From D towards DQG, one inequality at a time: the vinylamine radical cation (H₂CCHNH₂⁺), (5e, 5o)

The model geometry is planar Cs, with these bond lengths in Å: C1–C2 1.41; C2–N 1.31; C1–H1 1.09; C1–H2 1.09; C2–H3 1.09; N–H4 1.02; N–H5 1.02. Angles: N–C2–C1 123°, H3–C2–C1 120°, H1–C1–C2 122°, H2–C1–C2 120°, H4–N–C2 121°, H5–N–C2 122°. Dihedrals: N–C2–C1–H1 0°, H4–N–C2–C1 180°. H is the Coulomb Hamiltonian of 5 electrons in the 5 natural orbitals of a ²A″ CASSCF/cc-pVDZ solution, with 9 inner orbitals (9 a′) kept full. This finite model is defined by its integrals in double precision, and its lower bounds say nothing about the continuum.

Orbitals (Cs labels; main atomic weights):
1 (a′): σ(C2–H3); C2 2p 42%, H3 1s 41%
2 (a″): π(C2–N); N 2p 59%, C2 2p 36%
3 (a″): mixed π; C1 2p 71%, N 2p 21%
4 (a″): π*(C1–C2, C2–N); C2 2p 54%, C1 2p 21%
5 (a′): σ*(C2–H3); H3 1s 56%, C2 2p 23%

The determinant Φ with occupations |22100⟩ and unpaired spins up lies at −132.8243 hartree. E is H's lowest doublet eigenvalue, in millihartree (mEh) from there, and −E will be called the correlation energy. Starting from the D lower bound, how much does each short violated inequality of type Q or G buy?

Energy bounds are rounded outwards (lower ones down, upper ones up). The gaps and percentages that follow come from the printed numbers.

⟨H⟩ is linear in the one- and two-electron density matrices (the moments), so its minimum under conditions that every state obeys is a lower bound, here certified in interval arithmetic. The minimizing moments are called the optimum. With annihilators a, occupations n = a†a and their total N, ⟨B†B⟩ ≥ 0 for any linear combination B of monomials aa (D), a†a† (Q) or a†a (G). With S_z = S = 1/2, the sum rules are ⟨X(N↑ − 3)⟩ = ⟨X(N↓ − 2)⟩ = ⟨XS₊⟩ = 0 for X = 1 or a†a.

Full CI (39 ²A″ functions) gives a state Ψ with the leading weights |22100⟩ 0.953, |21110⟩ 0.018, |20120⟩ 0.014, |02102⟩ 0.0077, |20210⟩ 0.0048, |11111⟩ 0.0012 and occupations 1.982, 1.942, 1.004, 0.054, 0.018. Ψ proves E ≤ −48.118 and is numerically exact, so a lower bound's gap to that is its own slack. D gives E ≥ −1193.6, a gap of 2381% of the correlation energy, and DQG gives E ≥ −49.790 (3.5%, in 0.07 s). Each step below finds a few monomials that expose a violation in the last optimum, imposes the condition on all their combinations (a small block of its matrix), and minimizes again. Progress is given as a share of the way from D to DQG. Moments are uncertified, and those of the D optimum include the occupations 2.497, 2.014, 0.287, 0.198, 0.003.

Step 1. The optimum violates G on orbitals 1 [σ(C2–H3)] and 2 [π(C2–N)]. For B = a†₁↑a₂↓, B†B = (1−n₁↑)n₂↓ = n₂↓ − n₁↑n₂↓ has the mean 0.008 in Ψ, but −1.593 in that optimum. Then E ≥ −849.3, up by 344.3, and 30% of the way.

Step 2. The optimum violates G on orbitals 1 [σ(C2–H3)] and 3 [mixed π]. For B = a†₁↑a₃↓, B†B = (1−n₁↑)n₃↓ = n₃↓ − n₁↑n₃↓ has the rounded mean 0.000 in Ψ, but −1.740 in that optimum. Then E ≥ −650.0, up by 199.3, and 48% of the way.

Step 3. The optimum violates G on orbitals 1 [σ(C2–H3)] and 2 [π(C2–N)]. For B = a†₂↑a₁↓, B†B = n₁↓(1−n₂↑) = n₁↓ − n₁↓n₂↑ has the mean 0.022 in Ψ, but −1.251 in that optimum. Then E ≥ −530.7, up by 119.3, and 58% of the way.

Step 4. The optimum violates G on orbitals 1 [σ(C2–H3)], 2 [π(C2–N)] and 3 [mixed π]. Take B₁ = n₁↓ and B₂ = a†₂↑a₃↑.
rounded mean of | Ψ | after step 3
B₁†B₁ = n₁↓ | 0.991 | 0.954
B₂†B₂ = (1−n₂↑)n₃↑ = n₃↑ − n₂↑n₃↑ | 0.023 | −0.215
B₁†B₂ = n₁↓a†₂↑a₃↑ | 0.009 | −1.146
The last column's −0.215 for B₂ is already impossible, and the cross term makes it worse. For B = B₁ + B₂, ⟨B†B⟩ = 0.954 − 0.215 − 2×1.146 = −1.553, against 1.032 in Ψ. Then E ≥ −455.2, up by 75.5, and 65% of the way.

Step 5. The optimum violates G on orbitals 1 [σ(C2–H3)] and 4 [π*(C1–C2, C2–N)]. For B = a†₁↑a₄↓, B†B = (1−n₁↑)n₄↓ = n₄↓ − n₁↑n₄↓ has the mean 0.001 in Ψ, but −0.717 in that optimum. Then E ≥ −384.8, up by 70.4, and 71% of the way.

Step 6. The optimum violates Q on orbitals 1 [σ(C2–H3)] and 2 [π(C2–N)]. Take B₁ = a†₂↑a†₂↓ and B₂ = a†₁↑a†₁↓.
rounded mean of | Ψ | after step 5
B₁†B₁ = (1−n₂↑)(1−n₂↓) = 1 − n₂↑ − n₂↓ + n₂↑n₂↓ | 0.019 | 0.116
B₂†B₂ = (1−n₁↑)(1−n₁↓) = 1 − n₁↑ − n₁↓ + n₁↑n₁↓ | 0.008 | −0.102
B₁†B₂ = a₂↓a₂↑a†₁↑a†₁↓ = a†₁↑a†₁↓a₂↓a₂↑ | 0.002 | −0.728
The last column's −0.102 for B₂ is already impossible, and the cross term makes it worse. For B = B₁ + B₂, ⟨B†B⟩ = 0.116 − 0.102 − 2×0.728 = −1.442, against 0.031 in Ψ. Then E ≥ −380.0, up by 4.8, and 71% of the way.

Step 7. The optimum violates G on orbitals 1 [σ(C2–H3)] and 2 [π(C2–N)]. For B = a†₂↑a₁↑, B†B = n₁↑(1−n₂↑) = n₁↑ − n₁↑n₂↑ has the mean 0.023 in Ψ, but −0.520 in that optimum. Then E ≥ −361.2, up by 18.8, and 73% of the way.

Step 8. The optimum violates Q on orbitals 1 [σ(C2–H3)], 2 [π(C2–N)] and 3 [mixed π]. Take B₁ = a†₂↓a†₃↑ and B₂ = a†₁↑a†₁↓.
rounded mean of | Ψ | after step 7
B₁†B₁ = (1−n₂↓)(1−n₃↑) = 1 − n₂↓ − n₃↑ + n₂↓n₃↑ | 0.012 | 0.042
B₂†B₂ = (1−n₁↑)(1−n₁↓) = 1 − n₁↑ − n₁↓ + n₁↑n₁↓ | 0.008 | 0.000
B₁†B₂ = a₃↑a₂↓a†₁↑a†₁↓ = a†₁↑a†₁↓a₃↑a₂↓ | 0.001 | 0.495
In the last column B₂ has a mean square of about zero, which by Cauchy–Schwarz leaves no room for such a cross term. For B = B₁ − B₂, ⟨B†B⟩ = 0.042 + 0.000 − 2×0.495 = −0.948, against 0.018 in Ψ. Then E ≥ −359.7, up by 1.5, and 73% of the way.

Step 9. The optimum violates Q on orbitals 2 [π(C2–N)] and 3 [mixed π]. Take B₁ = a†₂↑a†₂↓ and B₂ = a†₂↓a†₃↑.
rounded mean of | Ψ | after step 8
B₁†B₁ = (1−n₂↑)(1−n₂↓) = 1 − n₂↑ − n₂↓ + n₂↑n₂↓ | 0.019 | 0.104
B₂†B₂ = (1−n₂↓)(1−n₃↑) = 1 − n₂↓ − n₃↑ + n₂↓n₃↑ | 0.012 | 0.041
B₁†B₂ = (1 − n₂↓)a†₃↑a₂↑ | 0.010 | −0.433
In the last column the cross term's size exceeds the Cauchy–Schwarz limit √(0.104×0.041) = 0.065. For B = B₁ + B₂, ⟨B†B⟩ = 0.104 + 0.041 − 2×0.433 = −0.721, against 0.051 in Ψ. Then E ≥ −327.0, up by 32.7, and 76% of the way.

Step 10. The optimum violates G on orbitals 1 [σ(C2–H3)], 2 [π(C2–N)] and 3 [mixed π]. Take B₁ = a†₃↑a₁↑ and B₂ = a†₂↑a₁↑.
rounded mean of | Ψ | after step 9
B₁†B₁ = n₁↑(1−n₃↑) = n₁↑ − n₁↑n₃↑ | 0.013 | 0.296
B₂†B₂ = n₁↑(1−n₂↑) = n₁↑ − n₁↑n₂↑ | 0.023 | 0.000
B₁†B₂ = −n₁↑a†₂↑a₃↑ | −0.009 | 0.743
In the last column B₂ has a mean square of about zero, which by Cauchy–Schwarz leaves no room for such a cross term. For B = B₁ − B₂, ⟨B†B⟩ = 0.296 + 0.000 − 2×0.743 = −1.190, against 0.054 in Ψ. Then E ≥ −311.8, up by 15.2, and 77% of the way.

Some later steps, taken in the same way:
step | type | the block's lowest eigenvalue | E ≥ | of the way | gap over −E
15 | Q | −0.24 | −238.3 | 84% | 395%
20 | Q | −0.20 | −169.2 | 90% | 252%
30 | G | −0.051 | −130.2 | 93% | 171%
40 | G | −0.052 | −111.3 | 95% | 131%

At step 10, withdrawing the block of step 1, 2, 3, 4, 5, 6, 7, 8, 9 or 10 would cost 41.5, 36.0, 7.2, 7.1, 20.6, 0.2, under 0.1, 1.1, 44.7 or 15.2 mEh. After step 40, the whole matrices still have an eigenvalue of −0.13 in Q and −0.20 in G.